Is there a gap in a qutrit chain with the moves 01 ↔ 10 and 12 ↔ 21?

Each site of an infinite chain has the states |0⟩, |1⟩, |2⟩, and H = Σhᵢ, where hᵢ acts on 2 consecutive sites as P₁ + P₂ + 2P₃, with orthogonal projectors on
P₁: 3|01⟩ − 2|10⟩
P₂: |12⟩ − 2|21⟩
P₃: the span of |00⟩, |11⟩, |20⟩
Bound Δ, the infimum of the positive spectrum over all finite defects and domain walls between zero-energy states.

All bounds are rounded outwards (lower ones down, upper ones up). The percentage width comes from the printed bounds, as does the percentage after “at least”, which is rounded down.

The moves conserve the counts N(1) and N(2). Up to period 3, the repeating pattern on which no term acts is 2.

Upper bounds. H maps a finite defect in such patterns only to other shapes and positions of it, and any positive level among these is at least Δ (z is the Bloch phase per step, tried at ±1). A search of hundreds of defects for low levels gave these examples:
- …222 0 222… cannot move. On it H = 2.
- …222 1 222… only hops, in steps of 1. On it 5H = 5 − 2z − 2z⁻¹. At z = 1 this is 1/5.

On 3 sites, h₁+h₂ splits the strings on which it acts into connected classes:
000 (and 2 more with this spectrum): 4
001 010 100 (and 1 more with this spectrum): [[35,−6,0], [−6,13,−6], [0,−6,30]]/13, characteristic polynomial 169x³ − 1014x² + 1823x − 870, eigenvalues 0.753, 2.41, 2.84
002 (and 3 more with this spectrum): 2
012 021 102: [[58,−26,−30], [−26,52,0], [−30,0,20]]/65, characteristic polynomial x(65x² − 130x + 56), eigenvalues 0, (65 − 3√65)/65, (65 + 3√65)/65
112 121 211: [[11,−2,0], [−2,5,−2], [0,−2,14]]/5, characteristic polynomial 25x³ − 150x² + 271x − 134, eigenvalues 0.805, 2.30, 2.90
120 201 210: [[143,0,−26], [0,175,−30], [−26,−30,72]]/65, characteristic polynomial 65x³ − 390x² + 713x − 368, eigenvalues 0.870, 2.29, 2.84
122 212 221: [[1,−2,0], [−2,5,−2], [0,−2,4]]/5, eigenvalues 0, 3/5, 7/5

A short certificate, checked exactly, is M = {h₁,h₂} + ΣᵢΣ_P aᵢ(P) g(P) Pᵢ ≥ 0, where h = Σg(P) P:
projector | g | a₁, a₂ | g − Σa
P₁ | 1 | 0.45, 0.45 | 0.1
P₂ | 1 | 0.4, 0.5 | 0.1
P₃ | 2 | 0.95, 0.95 | 0.1
The anticommutators have total weight 1 at distance 1, as in H², and farther terms commute and have products ≥ 0. So the translates of M add up to at most H² − 0.1H, and Δ ≥ 0.1. On each class of connected states on which a term acts, M is
000 (and 2 more with this spectrum): 59/5
001 010 100 (and 1 more with this spectrum): [[16835,−4902,720], [−4902,2961,−4302], [720,−4302,11050]]/3380, eigenvalues 0.00337, 3.52, 5.61
002 (and 3 more with this spectrum): 19/10
012 021 102: [[179,−124,−78], [−124,104,48], [−78,48,36]]/260, characteristic polynomial x(3380x² − 4147x + 252), eigenvalues 0, 0.0641, 1.16
112 121 211: [[140,−54,8], [−54,40,−64], [8,−64,271]]/50, eigenvalues 0.0913, 3.11, 5.81
120 201 210: [[3614,240,−1408], [240,6475,−1950], [−1408,−1950,1236]]/1300, eigenvalues 0.0965, 3.04, 5.58
122 212 221: [[4,−12,8], [−12,37,−26], [8,−26,20]]/50, characteristic polynomial x(1250x² − 1525x + 42), eigenvalues 0, 0.0282, 1.19

Lower bounds. Let εₘ be the least nonzero level of m consecutive terms with open ends. Terms more than 1 apart commute, so their products are ≥ 0, and ‖h‖ ≤ 2. Squaring the block and adding its translates, as Knabe did, then gives Δ ≥ (mεₘ − 2)/(m − 1), which no length below makes positive. Gosset and Mozgunov's weights j(m + 1 − j) on the terms give (ε₇ − 1/6) at m = 7. More flexibly, a semidefinite program makes Σᵢⱼhᵢhⱼ/(m − |i − j|) − γΣhᵢ/m + Y⊗1 − 1⊗Y ≥ 0 on the block, where Y acts on the excited states of m − 1 terms, within each class of strings that they connect. Over all translates Y cancels and only distant products are missing, so H² ≥ γH and Δ ≥ γ.
m | largest matrix | εₘ ≥ | in the class of | Gosset–Mozgunov | unknowns in Y | γ | seconds
2 | 3 | 3/5 | 122 | none | 5 | 0.146 | 0.06
3 | 6 | 0.4343 | 1222 | none | 37 | 0.199999 | 0.1
4 | 10 | 0.3527 | 12222 | none | – | not run | 0.05
5 | 20 | 0.3071 | 122222 | 0.0233 | – | not run | 0.1
6 | 35 | 0.2792 | 1222222 | 0.0673 | – | not run | 0.2
7 | 70 | 0.2608 | 12222222 | 0.0941 | – | not run | 0.6

What mattered at m = 3. Each version of that inequality is limited by a worst block state (uncertified), whose products at distance 0, 1, … add up to about the best γ, in units of its energy. With Y = 0 it has 22, 51, 27% of its energy on successive terms, whereas Y forces equal shares.
version | % of its energy in the leading parts of h | products by distance | γ
Y = 0 | P₁: 43, P₃: 30, P₂: 27 | 1.304, −1.175, 0.001 | 0.130
no products beyond distance 1 | P₁: 56, P₃: 44 | 1.435, −1.289 | 0.146
full | P₂: 100 | 1.000, −0.800, ≈0 | 0.199999

So 0.199999 ≤ Δ ≤ 1/5, a width of under 0.001% of the upper bound. The level ε₇ exceeds Δ by at least 30%.